Heat-bath dynamics of sequences of 4 letters with forbidden neighbours

Each site of an infinite chain holds one of a, b, c, d. There may be no string cb, da or dd. All allowed configurations have equal weight. At rate 1 each site is redrawn given all the others. Bound the generator's gap Δ in equilibrium.

All bounds are rounded outwards (lower ones down, upper ones up). The percentage width comes from the printed bounds, as does the percentage after “at least”, which is rounded down.

Minus the generator is H = Σhᵢ, with projectors hᵢ = 1 − (conditional average over site i). In each context, with a dot for that site, the odds of a:b:c:d are
1:1:1:0 in a·a a·d b·a b·d
1:1:0:1 in a·b b·b
1:1:1:1 in a·c b·c
1:0:1:0 in c·a c·d
1:0:0:1 in c·b
1:0:1:1 in c·c
0:1:1:0 in d·a d·c d·d
Elsewhere its value is forced.
The moves connect all fillings of 2 or more sites, so only constants are invariant.

Path coupling gives Δ ≥ κ if a one-site difference between two copies always heals faster, by κ, than it spreads. The same update rule extends to forbidden configurations, so the copies may pass through those. The difference heals at rate 1, and spreads at the total variation by which it shifts a neighbour's law. When the site beyond is a, b, c, d, that is:
difference | left | right | worst total
a/b | 1/3, 1/3, 1/2, 1/2 | 0, 0, 0, 0 | 1/2
a/c | 1/4, 1/4, 1/3, 0 | 1/3, 1/3, 1/4, 1/3 | 2/3
a/d | 0, 0, 0, 0 | 1/3, 2/3, 1/2, 1/3 | 2/3
b/c | 1/4, 1/4, 1/3, 1/2 | 1/3, 1/3, 1/4, 1/3 | 5/6
b/d | 1/3, 1/3, 1/2, 1/2 | 1/3, 2/3, 1/2, 1/3 | 7/6
c/d | 1/4, 1/4, 1/3, 0 | 1/2, 1, 2/3, 1/2 | 4/3
So κ = 1 − 4/3 = −1/3, which fails.

H² is H plus anticommutators, and only nearby ones can be negative. They obey {hᵢ,hⱼ} ≥ −c(hᵢ + hⱼ), with c the largest canonical correlation below 1 between the two sites, given the rest. The leading cases, one for each nonzero value:
context | joint weights | c²
a··a | [[1,1,1,0], [1,1,1,0], [1,0,1,0], [0,1,1,0]] | (36x − 1)(6x − 1) = 0, x = 1/6
a··b | [[1,1,0,1], [1,1,0,1], [1,0,0,1], [0,1,0,0]] | 1/3
a··c | [[1,1,1,1], [1,1,1,1], [1,0,1,1], [0,1,1,0]] | 216x² − 48x + 1 = 0, x = (4 + √10)/36
c··a | [[1,1,1,0], [0,0,0,0], [1,0,1,0], [0,1,1,0]] | (36x − 1)(4x − 1) = 0, x = 1/4
c··b | [[1,1,0,1], [0,0,0,0], [1,0,0,1], [0,1,0,0]] | 1/2
c··c | [[1,1,1,1], [0,0,0,0], [1,0,1,1], [0,1,1,0]] | 144x² − 46x + 1 = 0, x = (23 + √385)/144
d··c | [[0,0,0,0], [1,1,1,1], [1,0,1,1], [0,0,0,0]] | 1/8
So c ≤ 0.708: H² ≥ (1 − 2c)H has coefficient −0.416 and fails.

The transfer matrix on a, b, c, d is [[1,1,1,1], [1,1,1,1], [1,0,1,1], [0,1,1,0]]. From x(x³ − 3x² − x + 1) = 0 its top eigenvalue is 3.214, with left vector (1, 0.9032, 1.311, 1) and right (1, 1, 0.6889, 0.5254). Unrounded, these give P(aa) = 0.0934, P(ab) = 0.0934, P(ac) = 0.0643, P(ad) = 0.0491, P(ba) = 0.0843, P(bb) = 0.0843, P(bc) = 0.0581, P(bd) = 0.0443, P(ca) = 0.122, P(cc) = 0.0843, P(cd) = 0.0643, P(db) = 0.0934, P(dc) = 0.0643, which add up to 1 before rounding.

Upper bounds. A test function Σₓe^(ikx)uₓ gives Δ ≤ f/S, its Dirichlet form over its variance, per site. Below, [w] is 1 where the string w occurs and 0 elsewhere. For u = [b] − [d] at k = π, f sums probability × rate × |change|² over one direction of each move that contributes: a(b→a)a 0.02905 × 1/3 × 1; a(b→a)b 0.02905 × 1/3 × 1; a(b→a)c 0.02001 × 1/4 × 1; a(b→a)d 0.01526 × 1/3 × 1; a(c→b)a 0.02905 × 1/3 × 1; a(c→b)c 0.02001 × 1/4 × 1; a(c→b)d 0.01526 × 1/3 × 1; a(d→a)b 0.02905 × 1/3 × 1; a(d→a)c 0.02001 × 1/4 × 1; a(d→b)b 0.02905 × 1/3 × 4; a(d→b)c 0.02001 × 1/4 × 4; a(d→c)c 0.02001 × 1/4 × 1; b(b→a)a 0.02624 × 1/3 × 1; b(b→a)b 0.02624 × 1/3 × 1; b(b→a)c 0.01807 × 1/4 × 1; b(b→a)d 0.01379 × 1/3 × 1; b(c→b)a 0.02624 × 1/3 × 1; b(c→b)c 0.01807 × 1/4 × 1; b(c→b)d 0.01379 × 1/3 × 1; b(d→a)b 0.02624 × 1/3 × 1; b(d→a)c 0.01807 × 1/4 × 1; b(d→b)b 0.02624 × 1/3 × 4; b(d→b)c 0.01807 × 1/4 × 4; b(d→c)c 0.01807 × 1/4 × 1; c(d→a)b 0.03809 × 1/2 × 1; c(d→a)c 0.02624 × 1/3 × 1; c(d→c)c 0.02624 × 1/3 × 1; d(c→b) 0.06432 × 1/2 × 1. S is the Fourier sum of the covariances at all distances, and both come from unrounded values. The best few distinct bounds from each length of string, with k the best multiple of π/2 or π/3 for each u:
u | mean | covariance at distance 0, 1, … | k | S | f | Δ ≤
[d] | 0.158 | 0.133, −0.0249, 0.00566 | π | 0.1968 | 0.1020 | 0.519
[b] − [c] | 0 | 0.542, 0.111, 0.00895 | 0 | 0.787 | 0.457 | 0.581
[b] − [d] | 0.113 | 0.416, −0.0662, 0.0260 | π | 0.6103 | 0.3117 | 0.511
[c] − [d] | 0.113 | 0.416, −0.0572, 0.0163 | π | 0.570 | 0.302 | 0.530
[cd] | 0.0643 | 0.0602, −0.00414, 0.00209 | π | 0.0734 | 0.0735 | 1.01
[db] | 0.0934 | 0.0847, −0.00872, 0.000319 | π | 0.1034 | 0.08806 | 0.852
Optimizing u on 2, 3, 4, 5 sites (9, 29, 93, 299 parameters, 0.4 s) gives Δ ≤ 0.358, 0.34727, 0.347070, 0.347066 at k = π.

Lower bounds. Let εₘ be the least nonzero level of m consecutive terms with the worst fixed boundary. Terms more than 1 apart commute, so their products are ≥ 0, and ‖h‖ ≤ 1. Squaring the block and adding its translates, as Knabe did, then gives Δ ≥ (mεₘ − 1)/(m − 1). Gosset and Mozgunov's weights j(m + 1 − j) on the terms give (25/21)(ε₄ − 1/5) at m = 4. A semidefinite program also finds a γ for which H² − γH splits into positive m-term pieces and positive distant products, so Δ ≥ γ.
m | largest matrix | εₘ ≥ | that boundary | Knabe | Gosset–Mozgunov | unknowns in the program | γ | seconds
2 | 13 | 0.2928 | c…b | none | none | 39 | 0.259 | 0.09
3 | 42 | 0.3226 | c…b | none | 0.0313 | 552 | 0.3451 | 0.3
4 | 135 | 0.3303 | c…b | 0.107 | 0.155 | 6184 | 0.347026 | 39

So 0.347026 ≤ Δ ≤ 0.347066, a width of 0.012% of the upper bound. The level ε₄ ≤ 0.3304, with 12, 25, 39, 24% of its energy on successive terms, lies at least 4.7% below Δ: the ends put it inside the bulk gap.